A one-dimensional cluster ABCD with contact forces

The real line holds one particle A of mass 2, one particle B of mass 2, one particle C of mass 5 and one particle D of mass 2. H = Σpᵢ²/2mᵢ + Σgᵢⱼδ(xᵢ − xⱼ) over six pairs (ħ = 1), where g(AB) = −4, g(AC) = 1, g(AD) = −2, g(BC) = −2, g(BD) = 0 and g(CD) = −2. Is ABCD stable, and where is the bottom E of its spectrum?

Decimal bounds, including those on the margin of stability, are rounded outwards (lower ones down, upper ones up). Percentages come from the printed bounds.

A pair of reduced mass μ has the cusp exp(−κ|x|), with κ = −μg: κ(AB) = 4 × 1 = 4, κ(AC) = −1 × 10/7 = −10/7, κ(AD) = 2 × 1 = 2, κ(BC) = 2 × 10/7 = 20/7, κ(BD) = 0 × 1 = 0 and κ(CD) = 2 × 10/7 = 20/7. So AB is bound at −½ × 4 × 4 = −8, AD is bound at −½ × 2 × 2 = −2, BC is bound at −½ × 20/7 × 2 = −20/7 and CD is bound at −½ × 20/7 × 2 = −20/7.

Hall–Post: the internal kinetic energy is the sum of the pairs' relative ones with weights (mᵢ + mⱼ)/11, and each weight divides that pair's energy. Dropping the AC repulsion leaves E ≥ −8/(4/11) − 2/(4/11) − (20/7)/(7/11) − (20/7)/(7/11) = −3575/98 ≥ −36.4796.

Barta: E is at least the least Hψ/ψ of any positive ψ. The product ψ of the six cusps cancels every δ, and decays in each gap at the rate a = Σκ of the pairs spanning it. With vᵢ = −∂ᵢ ln ψ/mᵢ, the twelve orderings up to reflection have
ordering | a | v | Hψ/ψ = −Σ½mv² | probability
ABCD | 32/7, 24/7, 34/7 | −16/7, 4/7, −2/7, 17/7 | −571/49 | 0.1461
ABDC | 32/7, 24/7, 30/7 | −16/7, 4/7, −3/7, 6/7 | −53/7 | 0.1655
ACBD | 32/7, 82/7, 34/7 | −16/7, −10/7, 24/7, 17/7 | −1371/49 | 0.0427
ACDB | 32/7, 82/7, 48/7 | −16/7, −10/7, 17/7, 24/7 | −1371/49 | 0.0303
ADBC | 32/7, 38/7, 30/7 | −16/7, −3/7, 4/7, 6/7 | −53/7 | 0.1045
ADCB | 32/7, 38/7, 48/7 | −16/7, −3/7, −2/7, 24/7 | −851/49 | 0.0653
BACD | 48/7, 24/7, 34/7 | −24/7, 12/7, −2/7, 17/7 | −1019/49 | 0.0974
BADC | 48/7, 24/7, 30/7 | −24/7, 12/7, −3/7, 6/7 | −117/7 | 0.1104
BCAD | 48/7, 38/7, 34/7 | −24/7, 2/7, 2/7, 17/7 | −879/49 | 0.0615
BDAC | 48/7, 82/7, 30/7 | −24/7, −17/7, 26/7, 6/7 | −233/7 | 0.0323
CABD | 30/7, 82/7, 34/7 | −6/7, −26/7, 24/7, 17/7 | −233/7 | 0.0456
CBAD | 30/7, 38/7, 34/7 | −6/7, −4/7, 2/7, 17/7 | −57/7 | 0.0984
The least value, in BDAC and CABD, proves E ≥ −233/7 ≥ −33.2858. The probabilities go as 1/Πa, and averaging with their unrounded values gives E ≤ −15.2913.

The v need not be a gradient. Squaring ∂ᵢ + mᵢvᵢ proves E ≥ −max Σ½mv² whenever the separation speeds of two neighbours, before and after their exchange, add up to at least −2g: 8 for AB, −2 for AC, 4 for AD, 4 for BC, 0 for BD and 4 for CD. The optimum rounds to this, with v reversed and negated in mirror images.
ordering | v | Σ½mv²
ABCD | −3.26, 0.19, 0.23, 2.51 | 17.09605
ABDC | −3.49, 0.54, −0.39, 1.33 | 17.04605
ACBD | −1.5, −1.24, 2.72, 1.89 | 17.0645
ACDB | −1.54, −1.22, 1.89, 2.72 | 17.0631
ADBC | −3.42, −0.5, 0.43, 1.4 | 17.0313
ADCB | −2.58, −0.79, 0.1, 3.13 | 17.1024
BACD | −3.08, 1.47, −0.27, 2.28 | 17.02795
BADC | −3.56, 0.41, −0.14, 1.31 | 17.15155
BCAD | −3.36, 0.37, 0.11, 2.32 | 17.02635
BDAC | −2.33, −1.73, 2.82, 0.5 | 16.9992
CABD | −0.53, −2.79, 2.35, 1.75 | 17.07135
CBAD | −1.38, −1.11, 1.75, 2.83 | 17.0645
In BACD, for instance, BA has 4.55 + 3.45 = 8 with ABCD, AC has −1.74 − 0.26 = −2 with BCAD and CD has 2.55 + 1.45 = 4 with BADC. Hence E ≥ −17.15155.

For an upper bound, let the rate in a gap depend freely on the two groups that it separates: a = 5.6 for A–BCD, 6.5 for B–ACD, 5.4 for C–ABD, 4.8 for D–ABC, 4.7 for AB–CD, 10.6 for AC–BD and 6.7 for AD–BC.
ordering | probability | v | Σ½mv² | contacts Σga
ABCD | 0.1323 | −2.8, 0.45, −0.02, 2.4 | 13.80 | −22.4 − 9.4 − 9.6 = −41.4
ABDC | 0.1176 | −2.8, 0.45, −0.35, 1.08 | 11.08 | −22.4 − 10.8 = −33.2
ACBD | 0.0587 | −2.8, −1, 2.9, 2.4 | 24.51 | 5.6 − 21.2 = −15.6
ACDB | 0.0433 | −2.8, −1, 2.05, 3.25 | 25.11 | 5.6 − 21.2 = −15.6
ADBC | 0.0825 | −2.8, −0.55, 0.65, 1.08 | 11.48 | −11.2 − 10.8 = −22
ADCB | 0.0685 | −2.8, −0.55, 0.04, 3.25 | 18.71 | −11.2 − 13.4 − 13 = −37.6
BACD | 0.1140 | −3.25, 0.9, −0.02, 2.4 | 17.13 | −26 + 4.7 − 9.6 = −30.9
BADC | 0.1013 | −3.25, 0.9, −0.35, 1.08 | 14.41 | −26 − 9.4 − 10.8 = −46.2
BCAD | 0.0799 | −3.25, −0.04, 0.95, 2.4 | 17.23 | −13 + 6.7 − 9.6 = −15.9
BDAC | 0.0449 | −3.25, −2.05, 2.6, 1.08 | 24.44 | −21.2 + 5.4 = −15.8
CABD | 0.0608 | −1.08, −2.6, 2.9, 2.4 | 23.85 | 5.4 − 42.4 = −37
CBAD | 0.0962 | −1.08, −0.65, 0.95, 2.4 | 10.00 | −10.8 − 26.8 − 9.6 = −47.2
The unrounded entries give E ≤ −16.1533, and sums of 3, 8 and 24 such functions give −16.3019, −16.3784 and −16.4357 (1.1 s).

Against E ≤ −16.4357, relative gaps are 122% for Hall–Post, 103% for Barta and 3.8% for the unrounded v, whose bound is −17.0632 (30 ms). Dropping the AC repulsion lowers that to −19.164. Uncertified, the optimum's multipliers (and the trial state) give probability 0.117 (0.132) to ABCD, 0.123 (0.111) to BACD and 0.088 (0.104) to ABDC, the trial state's three likeliest orderings, while ⟨δ⟩ is 4.19 (4.13) for AB, 1.59 (2.06) for AC, 2.74 (2.67) for AD, 3.45 (3.25) for BC, 2.24 (2.27) for BD and 3.29 (3.32) for CD.

The same bound on the fragments gives thresholds of −76/7 for AB + CD, at least −10.5008 for D + ABC, at least −10.4810 for C + ABD, at least −5.8360 for A + BCD, −34/7 for AD + BC, at least −4.6326 for B + ACD and 0 for AC + BD. So ABCD is stable, by at least 5.5785 and at most 6.2061, against AB + CD.